Pairing of 38 active neutrons in the orbits above ²⁰⁸Pb: quasi-spin bounds

Above a frozen core, the model keeps four levels (g9/2, i11/2, j15/2, d5/2) at ε = 0, 0.8, 1.4, 1.6 MeV, with room for Ω = 5, 6, 8, 3 time-reversed pairs. All 38 neutrons are paired (seniority 0). With p_j pairs in level j, and S₊ = Σ S_j₊ creating a pair in any state,
H = 1.6 p₂ + 2.8 p₃ + 3.2 p₄ − G S₊S₋, G = 0.04 MeV.
Bound the lowest energy E in this sector.

Bounds are rounded outwards (lower ones down, upper ones up), and the terms that go into them to the safe side. Gaps come from the printed numbers, unless stated otherwise.

The levels are quasi-spins 5/2, 3, 4, 3/2, with S_j₊S_j₋ = p_j(Ω_j − p_j + 1). The Fermi sea p = (5, 6, 8, 0) gives E ≤ 32 − 0.04·(5·1 + 6·1 + 8·1) = 31.24. The total quasi-spin is ≤ 11, so its Casimir gives S₊S₋ ≤ 19·4 = 76 and E ≥ 32 − 0.04·76 = 28.96. The state φ that attains 76 fills each level to 19/22, and has energy (19/22)·41.6 − 3.04 ≤ 32.888.

Two-level pieces. Write H as a sum of three pieces, each with one step of the spectrum and a share of G, so that E is at least the sum of their minima. With q pairs above level k, a piece is tridiagonal in q, for two quasi-spins that Perron–Frobenius makes maximal.
k | piece | quasi-spins | q | lowest ≥
1 | 1.6 q − 0.0004 S₊S₋ | 5/2, 17/2 | 14 to 17 | 22.3755
2 | 1.2 q − 0.0224 S₊S₋ | 11/2, 11/2 | 8 to 11 | 8.5078
3 | 0.4 q − 0.0172 S₊S₋ | 19/2, 3/2 | 0 to 3 | −0.5117
Piece 1 has diagonal (22.3756, 23.9788, 25.5836, 27.19) and off-diagonal −0.0004·(15, 16, √153). Shifted by −22.3755, its pivots are 0.000100, 1.24, 3.21, 4.8 > 0.
Piece 2 has diagonal (8.6368, 9.7472, 10.9472, 12.2368) and off-diagonal −0.0224·(√297, 20, √297). Shifted by −8.5078, its pivots are 0.129, 0.0842, 0.0553, 1.0 > 0.
Piece 3 has diagonal (−0.3268, −0.2708, −0.146, 0.0476) and off-diagonal −0.0172·(√57, 12, √153). Shifted by 0.5117, its pivots are 0.185, 0.150, 0.0811, 0.0013 > 0.
Summing all three, E ≥ 30.371.

Hole pairs as bosons. The full levels have Σ 2ε_jΩ_j = 41.6, and S₊S₋ = S₋S₊ + 16. Since Ω_j − p_j ≥ S_j₋S_j₊/Ω_j, Cauchy–Schwarz shows that each of the 3 missing pairs takes away at most z, for any z > 3.2 with G Σ Ω_j/(z − 2ε_j) ≤ 1. At z = 3.5207 that sum is 0.04·(5/3.5207 + 6/1.9207 + 8/0.7207 + 3/0.3207) < 1, so E ≥ 41.6 − 0.64 − 3·3.5207 ≥ 30.397.

Cauchy–Schwarz. Here the hole ordering S₊S₋ = S₋S₊ + 16 does better. With weights w = 0.0602, 0.1394, 0.4724, 0.328 of sum 1, S₋S₊ ≤ Σ S_j₋S_j₊/w_j, so H ≥ Σ f_j(p_j) − 0.64 with convex f_j:
f₁ = −(0.04/0.0602)(p + 1)(5 − p), increments −1.993, −0.664, 0.664, 1.993, 3.322
f₂ = 1.6 p − (0.04/0.1394)(p + 1)(6 − p), increments 0.452, 1.026, 1.600, 2.174, 2.748, 3.322
f₃ = 2.8 p − (0.04/0.4724)(p + 1)(8 − p), increments 2.292, 2.461, 2.631, 2.800, 2.969, 3.139, 3.308, 3.477
f₄ = 3.2 p − (0.04/0.328)(p + 1)(3 − p), increments 3.078, 3.322, 3.566
The 19 smallest increments end at 3.322 (next: 3.322) and give p = (4, 6, 7, 2), so E ≥ −3.3223 + 9.6 + 18.9226 + 6.0341 − 0.64 ≥ 30.594.

Barta. No off-diagonal element of H is positive, so E is at least the least local energy Hψ/ψ of any ψ > 0. With the amplitude Π x_j^p_j on each placement of the 19 pairs, Hψ/ψ = Σ 2ε_j p_j − G[19 + (Σ p_j/x_j)(Σ (Ω_j − p_j) x_j)]. For x = 1, 0.546, 0.205, 0.0911, the five lowest of the 20 fillings p and the highest are
(5, 6, 5, 3): 33.2 − 0.04·(19 + 73.3102·0.615) ≥ 30.636
(5, 3, 8, 3): 36.8 − 0.04·(19 + 82.4498·1.638) ≥ 30.637
(5, 6, 8, 0): 32 − 0.04·(19 + 55.0135·0.2733) ≥ 30.638
(2, 6, 8, 3): 41.6 − 0.04·(19 + 84.9443·3) ≥ 30.646
(4, 4, 8, 3): 38.4 − 0.04·(19 + 83.2813·2.092) ≥ 30.671
(3, 6, 8, 2): 38.4 − 0.04·(19 + 74.9673·2.0911) ≥ 31.369
So E ≥ 30.636.

The projected BCS state (S₁₊ + 0.52 S₂₊ + 0.17 S₃₊ + 0.076 S₄₊)¹⁹|0⟩/19! has a squared norm of about 2.10×10⁻¹⁵, the t¹⁹ coefficient of (1 + t)⁵ (1 + 0.2704 t)⁶ (1 + 0.0289 t)⁸ (1 + 0.005776 t)³. It has ⟨p⟩ ≈ 4.97, 5.89, 6.74, 1.40 and, from unrounded values, Σ 2ε_j⟨p_j⟩ ≤ 32.76339 and ⟨S₊S₋⟩ ≥ 50.98393, so E ≤ 32.76339 − 0.04·50.98393 ≤ 30.7241. Barta's least and greatest local energies Hψ/ψ for a converged ψ > 0 (20 components, 10 ms) give 30.7225 ≤ E ≤ 30.7226, with ⟨p⟩ ≈ 4.97, 5.89, 6.75, 1.39. That upper bound is a gain of 0.5174 MeV on the sea, of which this projected state misses 0.29%.

The column G = 0.04 gives the gap from each lower bound above to 30.7226, as a share of that gain. The other two use their own gains, and retuned, unrounded bounds.
method | G = 0.01 | G = 0.04 | G = 0.16 | time
Casimir | 5328% | 341% | 50% | <1 ms
two-level pieces | 176% | 68% | 5.7% | 40 ms
bosons | 9.7% | 63% | 17% | 60 ms
Cauchy–Schwarz | 0.64% | 25% | 13% | 50 ms
Barta | 162% | 17% | 0.99% | 30 ms